30 electrons in a two-dimensional parabolic dot

N = 30 electrons have H = Σ½(pᵢ² + rᵢ²) + ΣV(rᵢⱼ) on ℝ², in oscillator units, with V = 2/r for each of 435 pair distances r. The ratio of the oscillator length to the effective Bohr radius is thus 2. E is the ground-state energy.

Bounds are rounded outwards (lower ones down, upper ones up). Gaps come from the printed numbers.

Filling shells gives 2 × 1 + 4 × 2 + 6 × 3 + 8 × 4 + 10 × 5 = 110 for V = 0, of which 109 is internal. Keeping fractions x of the internal kinetic energy and y of the trap leaves 109√(xy).

Tangent: convexity in r² gives 1/r ≥ 3/(2 × 4.2) − r²/(2 × 4.2³). Over 435 pairs that uses 30 × 2/4.2³ = 0.80985 of the trap, so E ≥ 1 + 109√0.19015 + 1305/4.2, at least 359.24.

Pairs: give them 0.3 of the kinetic energy and 0.88 of the trap, as 0.6p²/30 + 0.88r²/60 + 2/r each. Its levels are certified to be at least 0.7639 if even and 0.7651 if odd, and the Young diagram [2¹⁵] allows the most even pairs, (435 − 195)/2 = 120. So E ≥ 1 + 109√(0.7 × 0.12) + 120 × 0.7639 + 315 × 0.7651 ≥ 365.26. Giving them everything, as Hall and Post do, yields 360.72.

Onsager: centre a countercharge 30 on the centre of mass, ρ = 0, with surface density ∝ √(5.5² − ρ²). In the plane its potential is at least 22.5π(1 − ρ²/60.5)/5.5, and its self-energy is 270π/5.5. Spreading each electron on a sphere of radius 5.5/√90 costs at most √90/5.5. As field energy is positive, ΣV + 0.84972 × ½Σρᵢ² ≥ 2 × (231.335 − 51.746) up to rounding, so E ≥ 1 + 109√0.15028 + 359.178, at least 402.43.

From above, take the closed-shell determinant at internal frequency Ω. By relative quanta q, with 1/r in units of √(πΩ/2):
q | pairs | ⟨1/r⟩ | product
0 | 4215/128 | 1 | 32.930
1 | 495/4 | 1/2 | 61.875
2 | 675/16 | 1/2 | 21.094
3 | 1755/16 | 3/8 | 41.133
4 | 1875/64 | 3/8 | 10.986
5 | 495/8 | 5/16 | 19.336
6 | 105/8 | 5/16 | 4.102
7 | 315/16 | 35/128 | 5.383
8 | 315/128 | 35/128 | 0.673
The sum is 197.512, so the energy is 1 + 54.5(Ω + 1/Ω) + 495.089√Ω, and Ω = 0.34 gives E ≤ 468.51.

Relative to the shift 468.51 − 110, the gaps are 30% for the tangent, 29% for pairs and 18% for Onsager, so 402.43 ≤ E ≤ 468.51.

For other N:
N | free | tangent point | tangent bound | radius | Onsager | Ω | upper
15 | 40 | 3.4 | 112.62 | 4.5 | 116.12 | 0.39 | 144.37
29 | 105 | 4.15 | 339.64 | 5.45 | 379.09 | 0.34 | 442.57
31 | 116 | 4.25 | 379.67 | 5.55 | 426.71 | 0.34 | 495.62
60 | 312 | 5.2 | 1141.21 | 6.8 | 1359.84 | 0.3 | 1513.06